A sum of squares for a Heisenberg magnet on a graph of seven sites and seven bonds

Site i has spin sᵢ and spin vector Sᵢ (ħ = 1). Enclose the lowest eigenvalue E₀ of
  (a) H = 3S₁·S₂ + 2S₁·S₃ + 2S₂·S₄ + 2S₃·S₅ + 2S₄·S₆ + 2S₄·S₇ + 3S₅·S₇, with all spins 1/2
  (b) H = 2S₁·S₂ + 3S₁·S₃ + 2S₂·S₄ + 3S₃·S₅ + 3S₄·S₆ + 2S₄·S₇ + 2S₅·S₇, with all spins 1/2

Bounds are rounded outwards (lower ones down, upper ones up). Percentages come from the rounded numbers as printed.

(a) The aim is to write the energy as a constant plus squares A†A, whose means cannot be negative. Write [i j] for 4Sᵢ·Sⱼ. For spins ½, [i j]² = 3 − 2[i j] and [i j][j k] + [j k][i j] = 2[i k]. H is unchanged by the site permutation (1 5)(2 7). Average the ground state over the group that this generates, and write ≃ between operators that then have equal means. Let K = 4H ≃ 6[1 2] + 4[1 3] + 4[2 4] + 2[4 6], and take
  A₁ = 11 + 3[1 2] + 2[1 3]
    A₁² = 160 + 48[1 2] + 36[1 3] + 12[2 3]
  A₂ = 5 + [2 4] + [4 6] + [4 7]
    A₂² = 34 + 8[2 4] + 8[4 6] + 8[4 7] + 2[2 6] + 2[2 7] + 2[6 7] ≃ 34 + 16[2 4] + 8[4 6] + 4[2 6] + 2[2 7]
  A₃ = [1 3] + 2[2 3]
    A₃² = 15 − 2[1 3] + 4[1 2] − 8[2 3]
Let W = 7A₁² + 15A₂² + 6A₃², and compare it with the energy term by term:
operator | coefficient in W | in 60K
[1 2] | 7·48 + 6·4 = 360 | 360
[1 3] | 7·36 + 6·(−2) = 240 | 240
[2 4] | 15·16 = 240 | 240
[4 6] | 15·8 = 120 | 120
[2 3] | 7·12 + 6·(−8) = 36 | 0
[2 6] | 15·4 = 60 | 0
[2 7] | 15·2 = 30 | 0
1 | 7·160 + 15·34 + 6·15 = 1720 | 0
So 60K ≃ W − 1720 − 36[2 3] − 60[2 6] − 30[2 7]. As ⟨W⟩ ≥ 0 and each bracket is −3 or 1, 4E₀ ≥ (−1720 − 36 − 60 − 30)/60 = −923/30 ≥ −30.7667.

For an upper bound, take −2a + 4b − 4c − 3d, where a = (1,2)(3,5)(4,6), b = (1,2)(4,6)(5,7), c = (1,3)(2,4)(5,7), d = (1,2)(3,5)(4,7) are products of singlets (↑↓ − ↓↑)/√2, with the free spin up. Between two of them, Sᵢ·Sⱼ is −3/4 or 3/4 times the overlap if their bonds link i to j in an odd or even number of steps, and otherwise 0. So
  ⟨a|H|a⟩ = (3/4)(−3 − 2 − 2) = −21/4
  ⟨a|b⟩ = −1/2, ⟨a|H|b⟩ = (−3/8)(−3 − 2 − 2 − 3) = 15/4
  ⟨a|c⟩ = 1/8, ⟨a|H|c⟩ = (3/32)(−3 − 2 − 2 − 2 − 2 − 2 − 3) = −3/2
  ⟨a|d⟩ = 1/2, ⟨a|H|d⟩ = (3/8)(−3 − 2 − 2 − 2) = −27/8
  ⟨b|H|b⟩ = (3/4)(−3 − 2 − 3) = −6
  ⟨b|c⟩ = −1/4, ⟨b|H|c⟩ = (−3/16)(−3 − 2 − 2 − 2 − 3) = 9/4
  ⟨b|d⟩ = −1/4, ⟨b|H|d⟩ = (−3/16)(−3 − 2 − 2 − 2 − 3) = 9/4
  ⟨c|H|c⟩ = (3/4)(−2 − 2 − 3) = −21/4
  ⟨c|d⟩ = 1/4, ⟨c|H|d⟩ = (3/16)(−3 − 2 − 2 − 2 − 2 − 3) = −21/8
  ⟨d|H|d⟩ = (3/4)(−3 − 2 − 2) = −21/4
and ⟨H⟩ = [4·(−21/4) − 16·(15/4) + 16·(−3/2) + 12·(−27/8) + 16·(−6) − 32·(9/4) − 24·(9/4) + 16·(−21/4) + 24·(−21/8) + 9·(−21/4)]/[4 − 16·(−1/2) + 16·(1/8) + 12·(1/2) + 16 − 32·(−1/4) − 24·(−1/4) + 16 + 24·(1/4) + 9] = −749/108 ≤ −6.9351.

Hence −7.6917 ≤ E₀ ≤ −6.9351, a gap of 11% of the trial energy's depth below the spectrum's mean (at 0). Numerically (uncertified) E₀ ≈ −7.1657, so the lower bound has 70% of the slack.

(b) Average as before. Let K = 4H ≃ 4[1 2] + 6[1 3] + 4[2 4] + 3[4 6], and take
  A₁ = 4 + [1 3] + [3 5]
    A₁² = 22 + 6[1 3] + 6[3 5] + 2[1 5] ≃ 22 + 12[1 3] + 2[1 5]
  A₂ = 11 + 2[2 4] + 3[4 6] + 2[4 7]
    A₂² = 172 + 36[2 4] + 48[4 6] + 36[4 7] + 12[2 6] + 8[2 7] + 12[6 7] ≃ 172 + 72[2 4] + 48[4 6] + 24[2 6] + 8[2 7]
  A₃ = 4 + [1 2] + [1 3]
    A₃² = 22 + 6[1 2] + 6[1 3] + 2[2 3]
Let W = 3A₁² + A₂² + 12A₃²:
operator | in W | in 18K
[1 2] | 12·6 = 72 | 72
[1 3] | 3·12 + 12·6 = 108 | 108
[2 4] | 72 | 72
[4 6] | 48 | 54
[1 5] | 3·2 = 6 | 0
[2 6] | 24 | 0
[2 7] | 8 | 0
[2 3] | 12·2 = 24 | 0
1 | 3·22 + 172 + 12·22 = 502 | 0
So 18K ≃ W − 502 + 6[4 6] − 6[1 5] − 24[2 6] − 8[2 7] − 24[2 3]. Thus 4E₀ ≥ (−502 − 18 − 6 − 24 − 8 − 24)/18 = −97/3 ≥ −32.3334.

For an upper bound, take 3a − 3b + 2c + 2d, where a = (1,2)(3,5)(4,6), b = (1,3)(4,6)(5,7), c = (1,2)(3,5)(4,7), d = (1,3)(2,4)(5,7). So
  ⟨a|H|a⟩ = (3/4)(−2 − 3 − 3) = −6
  ⟨a|b⟩ = −1/4, ⟨a|H|b⟩ = (−3/16)(−2 − 3 − 3 − 3 − 2) = 39/16
  ⟨a|c⟩ = 1/2, ⟨a|H|c⟩ = (3/8)(−2 − 3 − 3 − 2) = −15/4
  ⟨a|d⟩ = 1/8, ⟨a|H|d⟩ = (3/32)(−2 − 3 − 2 − 3 − 3 − 2 − 2) = −51/32
  ⟨b|H|b⟩ = (3/4)(−3 − 3 − 2) = −6
  ⟨b|c⟩ = −1/8, ⟨b|H|c⟩ = (−3/32)(−2 − 3 − 2 − 3 − 3 − 2 − 2) = 51/32
  ⟨b|d⟩ = −1/2, ⟨b|H|d⟩ = (−3/8)(−3 − 2 − 3 − 2) = 15/4
  ⟨c|H|c⟩ = (3/4)(−2 − 3 − 2) = −21/4
  ⟨c|d⟩ = 1/4, ⟨c|H|d⟩ = (3/16)(−2 − 3 − 2 − 3 − 2 − 2) = −21/8
  ⟨d|H|d⟩ = (3/4)(−3 − 2 − 2) = −21/4
and ⟨H⟩ = [9·(−6) − 18·(39/16) + 12·(−15/4) + 12·(−51/32) + 9·(−6) − 12·(51/32) − 12·(15/4) + 4·(−21/4) + 8·(−21/8) + 4·(−21/4)]/[9 − 18·(−1/4) + 12·(1/2) + 12·(1/8) + 9 − 12·(−1/8) − 12·(−1/2) + 4 + 8·(1/4) + 4] = −549/76 ≤ −7.2236.

Hence −8.0834 ≤ E₀ ≤ −7.2236, a gap of 12% of the trial energy's depth below the spectrum's mean (at 0). Numerically E₀ ≈ −7.5248, so the lower bound has 65% of the slack.